A donor with mass ratio 0.25 in a magnetic field of 1, m = −1, odd in z: a short moment bootstrap, with its complete proof

An electron moves at distance r from a charge 1 fixed at the origin, and at distance ρ from the z axis. Its mass is 0.25 along z and 1 across, so throughout, the z terms of ∇² and of products of gradients are divided by 0.25. A magnetic field of strength 1 is parallel to z. In the symmetric gauge, and with spin left out, it adds 1²/8 times the squared distance from the axis, and 1/2 times the angular momentum about it. E is the lowest level with angular momentum −1 about the z axis that is odd in z. In the crystal's effective atomic units
  H = −∇²/2 + V, with V = −1/r − 1/2 + ρ²/8.
A large variational calculation gives E ≈ 0.408658 (computed), and the continuum for this symmetry starts at 0.5. The task is to bound E from both sides without a basis set, by a proof that can be checked by hand.

The configurations are 0 ≤ ρ ≤ r. The lowest state is unique and has no nodes beyond those that its symmetry forces, so it is χ times a function of r and ρ, where χ = (x − iy)z. As ∇²χ = 0, ∇²(χf) = χΔf, where Δf = ∇²f + 2∇χ·∇f/χ. Then
  |∇r|² = 4 − 3ρ²/r², |∇ρ|² = 1, ∇r·∇ρ = ρ/r, Δr = 12/r + 3ρ²/r³, Δρ = 3/ρ.

Let ψ be the lowest state, ⟨X⟩ the mean of X with weight |ψ|², and g = ∇ ln(ψ/χ). For any function f, ⟨f(H − E)⟩ = 0, which after integrating by parts reads
  ⟨f|g|²/2 + f(V − E) − Δf/4⟩ = 0.
For any vector field Y, integrating by parts gives
  ⟨Y·g + div Y/2⟩ = 0,
where div includes the weight |χ|², so that div(h∇v) = ∇h·∇v + hΔv. Here Y and ∇f must stay bounded near the charges, have no jumps, and grow at most like a power, so that no boundary term is left. The bootstrap keeps a few of these identities, forgets that they come from a wave function, and allows any probability distribution of the configuration and of g that satisfies them. The bound is the lowest energy of any allowed distribution. An identity that this distribution already satisfies can't improve it alone. One that it violates may not either, if other distributions tie with it. To prove a bound, add the identities with multipliers, so that f and Y become sums, and κ multiplies the virial theorem, ⟨|g|²/2 − V′/2⟩ = 0, where V′ is the derivative of V with respect to a dilation, which multiplies each term by its degree in length. Completing the square in g gives
  ⟨f(V − E) − κV′/2 − Δf/4 + div Y/2 − |Y|²/(2(f + κ))⟩ ≤ 0, provided that f ≥ 0 and f + κ ≥ 0.
So if the function in these brackets is nowhere negative with E₀ in place of E, then (E − E₀)⟨f⟩ ≥ 0, and E ≥ E₀. “Proved” means that this was verified rigorously for all configurations by Bernstein subdivision. Proved bounds are rounded outwards. Limits are for ε → 0⁺, and a vanishing probability can still add to a mean that is large there. The distributions are rounded, so they meet even the kept identities only to within about 3% of their terms.

Each round scans a list of 11 simple identities for single additions, taking each f with its matching Y. It also looks for groups, by adding all the identities up to some degree and, if they gain, dropping the least useful in turn. It sets aside additions that gain too little, are numerically doubtful, or would bring more than 6 new identities or 12 in all. Of the rest it keeps the one with the largest estimate of ln(old gap/new gap)/(n + 1), even if another has a better bound. Here n is the number of identities added, and the gap is to the computed E. Any other additions shown are picked afterwards, and only if their bounds are worse and don't nearly tie. The tests on the distributions also come afterwards, and play no part in the choice.

Start with (1) and (2):
  (1) f = 1: ⟨|g|²⟩/2 − ⟨1/r⟩ − 1/2 + ⟨ρ²⟩/8 − E = 0.
  (2) Y = ∇r: ⟨∇r·g⟩ + 6⟨1/r⟩ + 3⟨ρ²/r³⟩/2 = 0.
With f = 1 and Y = 0.17∇r, E ≥ −0.56 is proved.
The allowed distribution with the lowest energy is about this one (computed), which no wave function has:
  probability 0.56 at r = 5, ρ = 0 (along the axis), with g = −0.17∇r
  probability 0.44 at r = 1/ε, ρ = 0 (far away, along the axis), with g = −0.17∇r

Round 1. Some of the candidate identities, tested on this distribution with E = −0.56:
  (3) Y = ρ∇ρ: ⟨ρ∇ρ·g⟩ + 2 = 0.
    Here the left side is 0 + 2.00 ≈ 2.00.
  (4) f = ρ²: ⟨ρ²|g|²⟩/2 − 2 − ⟨ρ²/r⟩ − ⟨ρ²⟩/2 + ⟨ρ⁴⟩/8 − E⟨ρ²⟩ = 0.
    Here the left side is 0 − 2.00 + 0 + 0 + 0 + 0 ≈ −2.00.
  (5) Y = ρ²∇r: ⟨ρ²∇r·g⟩ + 7⟨ρ²/r⟩ + 3⟨ρ⁴/r³⟩/2 = 0.
    Here the left side is 0 + 0 + 0 ≈ 0.00.
  (6) The virial theorem, from ⟨[H, G]⟩ = 0 for the generator G of dilations: ⟨|g|²⟩/2 − ⟨1/r⟩/2 − ⟨ρ²⟩/8 = 0.
    Here the left side is 0.0578 − 0.0560 + 0 ≈ 0.0018.
Adding identities to those kept so far would give (computed):
  (3): E ≥ 0.39
  (4) and (5): no gain (meaning under about 1% of what is left to gain)
  (6): no gain
Keep (3). The optimum is near f = 1 and Y = 0.167∇r + 0.473ρ∇ρ.
The search goes on, and adds identities in one more round. A short proof is then sought for each round in turn, from the last back, and this is the latest round that gives one. The best bound proved along the way, by Bernstein subdivision, is E ≥ 0.4017, with f = 1 + 0.0022ρ² and Y = (0.167 + 0.008ρ²)∇r + 0.481ρ∇ρ.

No short proof is found for E₀ = 0.388, so settle for E₀ = 0.38. Try larger and larger scales for the multipliers, rounding them to whole numbers one at a time and optimizing the rest again. The shortest proof found has f = 36 and Y = 6∇r + 17ρ∇ρ. Then
  Δf = 0
  div Y = 72/r + 18ρ²/r³ + 68
  |Y|² = 144 − 108ρ²/r² + 204ρ²/r + 289ρ²
  U = f(V − E₀) − Δf/4 + div Y/2 = 9ρ²/r³ + 2.32 + 4.5ρ²
No term of f is negative, so it remains to show that 2fU ≥ |Y|². Multiply by D = 25r³, which is positive:
  2DU = 450ρ² + 116r³ + 225r³ρ²
  D|Y|² = 3600r³ − 2700rρ² + 5100r²ρ² + 7225r³ρ²
  N = D(2fU − |Y|²) = 16200ρ² + 576r³ + 2700rρ² − 5100r²ρ² + 875r³ρ²
N/(Df²) is lowest near r = 3.6, ρ = 0.01, so try simple squares, including some that are small there, along with factors that can't be negative in any configuration, and choose among them by linear programming:
  N = 6ρ²(11 − 3r)²(22 + 15r) + 58rρ²(3 − r)² + 228ρ² + 576r³ + 7r³ρ²
In the final forms, every term is a product of squares and of factors that are nonnegative in the allowed ranges, so N ≥ 0 everywhere, and E ≥ 0.38.

For an upper bound, try ψ = χP exp(−S), with S = αr and P a polynomial. With the parameters optimized (computed), a constant polynomial gives 1.3094. Add up to three more terms, one at a time, for as long as each closes at least 5% of the gap to the computed E and leaves the working short.
For the first of them, eight candidates are tried. The best, and a few of those that do clearly worse, would give:
  rρ²: 1.1835
  r²: 1.2055
  r: 1.2199
  r² − ρ²: 0.8593
  ρ²: 1.0934
Keep r² − ρ².
The other seven are tried for the next term, and are listed in the same way:
  r²: 0.8307
  r³: 0.8041
  ρ²: 0.8307
Keep r³.
The other six are tried for the next term, and are listed in the same way:
  ρ⁴: 0.7418
  rρ²: 0.8027
  r²: 0.8009
  r⁴: 0.8038
Keep ρ⁴.

Take S = r and P = 274 + 91(r² − ρ²) − 8r³ + ρ⁴. By the variational principle E ≤ ⟨WP² + |∇P|²/2⟩/⟨P²⟩, where ⟨X⟩ is now the mean of X with weight |χ|² exp(−2S). Here
  W = V + ΔS/2 − |∇S|²/2 = 5/r + 3ρ²/(2r³) − 5/2 + 3ρ²/(2r²) + ρ²/8
  P² = 75076 + 49868r² − 49868ρ² − 4384r³ + 8281r⁴ − 16562r²ρ² + 8829ρ⁴ − 1456r⁵ + 1456r³ρ² + 64r⁶ + 182r²ρ⁴ − 182ρ⁶ − 16r³ρ⁴ + ρ⁸
  |∇P|²/2 = 66248r² − 66248ρ² − 17472r³ + 17472rρ² + 1152r⁴ − 864r²ρ² − 96rρ⁴ + 8ρ⁶
Averaged over directions with weight |χ|², ρ² → 4r²/7, ρ⁴ → 8r⁴/21, ρ⁶ → 64r⁶/231, ρ⁸ → 640r⁸/3003 and ρ¹⁰ → 512r¹⁰/3003. The radial integral has the weight r⁶, with r from 0 to ∞. Every integrand is then a polynomial times an exponential, and ∫rⁿ exp(−kr) = n!/kⁿ⁺¹.
With the exact means, ⟨P²⟩ = 254647 and ⟨WP² + |∇P|²/2⟩ ≈ 191740, which proves E ≤ 0.7530.

Together, 0.38 ≤ E ≤ 0.7530, a window of 0.373. This upper bound is not below the start of the continuum, so it does not show that the state is bound.